Casimir bounds for spins 2 and 5/2 on a triakis tetrahedron

Sites 1, 3, 5, 8 have spin s = 2; sites 2, 4, 6, 7 have spin s = 5/2. H = Σ J Sᵢ·Sⱼ over 18 bonds:
J = 3 on 1–2, 1–4, 1–7, 2–3, 2–8, 3–4, 3–6, 4–5, 5–6, 5–7, 6–8, 7–8
J = 1 on 2–4, 2–6, 2–7, 4–6, 4–7, 6–7
Bound E₀, the lowest of its 810,000 energies, by splitting H into solvable pieces.

Bounds, including those in the coupled state's steps, are rounded outwards (lower ones down, upper ones up). Gaps, the slack and its shares come from the printed numbers.

If H is a sum of pieces, E₀ is at least the sum of their lowest eigenvalues. S(A) sums the spins on the sites A, so S(A)² = Σ s(s+1) + 2Σ Sᵢ·Sⱼ. Two such spins of sizes a and b, coupled to c (written a ⊗ b → c), have S(A)·S(B) = [c(c+1) − a(a+1) − b(b+1)]/2. Images are under the 24 symmetries generated by (3 8)(4 7), (2 4)(5 8) and (1 3)(6 7).

Minimizing each bond, E₀ ≥ −12×3×2×(5/2 + 1) − 6×(5/2)×(5/2 + 1) = −304.5. That would need S₂·S(1,3,4,6,7,8) = −3×7 − 3×8.75 = −47.25, below its minimum −36.25.

A star is a site with some of its neighbours. A linear program shares the couplings among stars:
  0.5 S₂·S(1,3,4,6,7,8) ≥ −0.5×(5/2)×(27/2 + 1) = −18.125; likewise S₄·S(1,2,3,5,6,7), S₆·S(2,3,4,5,7,8) and S₇·S(1,2,4,5,6,8)
  2.5 S₁·S(2,4,7) ≥ −2.5×2×(15/2 + 1) = −42.5; likewise S₃·S(2,4,6), S₅·S(4,6,7) and S₈·S(2,6,7)
Pairs in several pieces get their full J: 2.5 + 0.5 = 3 on 1–2; 2×0.5 = 1 on 2–4 (and pairs equivalent by symmetry). So E₀ ≥ −4×18.125 − 4×42.5 = −242.5. No weights do better: ⟨Sᵢ·Sⱼ⟩ = −17/3 on 1–2, 1–4, 1–7, 2–3, 2–8, 3–4, 3–6, 4–5, 5–6, 5–7, 6–8, 7–8; −77/12 on 2–4, 2–6, 2–7, 4–6, 4–7, 6–7 obeys all such inequalities at this energy. But it makes S(2,4,6,7)² = 35 + 2×(−6×77/12) = −42, below its minimum 0.

Adding triangles and tetrahedra:
  2.5 S₁·S(2,4,7) ≥ −2.5×2×(15/2 + 1) = −42.5; likewise S₃·S(2,4,6), S₅·S(4,6,7) and S₈·S(2,6,7)
  0.25 S(1,2,4,7)² ≥ 0.25×(1/2)×(3/2) = 0.1875; likewise S(2,3,4,6)², S(2,6,7,8)² and S(4,5,6,7)²
Pairs in several pieces get their full J: 2.5 + 0.5 = 3 on 1–2; 2×0.5 = 1 on 2–4 (and pairs equivalent by symmetry). Subtract the squares' s(s+1) terms, 1×6 + 3×8.75 = 32.25. So E₀ ≥ −4×42.5 + 4×0.1875 − 32.25 = −201.5. Bicliques such as S(2,4)·S(1,3,6,7) gain nothing.

S(A)², S(B)² and S(A)·S(B) commute, so mixed pieces are solvable too, bonded or not:
  3 S₁·S(2,4,7) + 0.25 S(2,4,7)² is least at 2 ⊗ 15/2 → 11/2: 3×(−17) + 0.25×63.75 = −35.0625 [4 images]
Pairs in several pieces get their full J: 2×0.5 = 1 on 2–4 (and pairs equivalent by symmetry). Subtract the squares' s(s+1) terms, 3×8.75 = 26.25. So E₀ ≥ −4×35.0625 − 26.25 = −166.5.

Any state's mean energy bounds E₀ from above. A collinear state with 2, 4, 6, 7 down frustrates 2–4, 2–6, 2–7, 4–6, 4–7, 6–7 and gives −12×15 + 6×6.25 = −142.5. In a coupled state Sᵢ acts as gᵢS(A) (projection theorem), with g = 1 at first. Joining A to B adds the energy K times the product S(A)·S(B), where K = Σ J gᵢgⱼ over the bonds between them:
  Align S(1,5,8) to 6: g = 1/3.
  Align S(2,4,6) to 15/2: g = 1/3, inner bonds 3×1×6.25 = 18.75.
  S(2,4,6) with S₃, 15/2 ⊗ 2 → 11/2: product (35.75 − 63.75 − 6)/2 = −17, K = 3×3×(1/3) = 3, energy −51; g scales by (63.75 − 17)/35.75 = 17/13 and −4/13.
  S(2,3,4,6) with S₇, 11/2 ⊗ 5/2 → 8: product (72 − 35.75 − 8.75)/2 = 13.75, K = 3×1×(17/39) = 17/13, energy 935/52; g scales by (35.75 + 13.75)/72 = 11/16 and 5/16.
  S(1,5,8) with S(2,3,4,6,7), 6 ⊗ 8 → 2: product (6 − 42 − 72)/2 = −54, K = 6×3×(187/624)×(1/3) + 3×3×(5/16)×(1/3) = 569/208, energy < −147.721.
So E₀ ≤ 18.75 − 51 + 935/52 − 147.721 < −161.99, with S = 2.

method | certified E₀ | relative gap to −165.25
18 bonds | ≥ −304.50 | 84%
+ 244 stars | ≥ −242.50 | 47%
+ 21 triangles and tetrahedra | ≥ −201.50 | 22%
+ 67 bicliques | ≥ −201.50 | 22%
4 pieces as above | ≥ −166.50 | 0.76%
SDP, ⟨O†O⟩ ≥ 0 for O linear in the spins (4 moments, <0.1 s) | ≥ −208.35 | 26%
SDP, O quadratic (36 moments, <0.1 s) | ≥ −165.48 | 0.14%
collinear | ≤ −142.50 | 14%
coupled | ≤ −161.99 | 2.0%
matrix-product state (80 multiplets kept, S = 2, 2 s) | ≤ −165.25 | 0

Uncertified ⟨Sᵢ·Sⱼ⟩, averaged over images, in the matrix-product state (coupled state in brackets): −5.59 (−5.52) on 1–2, 5.99 (6.12) on 2–4. The last split's slack, −165.25 + 166.5 = 1.25, divides among its pieces by how far their means in that state (from unrounded correlations) exceed their minima:
piece | mean | minimum | share with images
3 S₁·S(2,4,7) + 0.25 S(2,4,7)² | −34.752 | −35.0625 | 99%
Rounding makes the shares total 99%.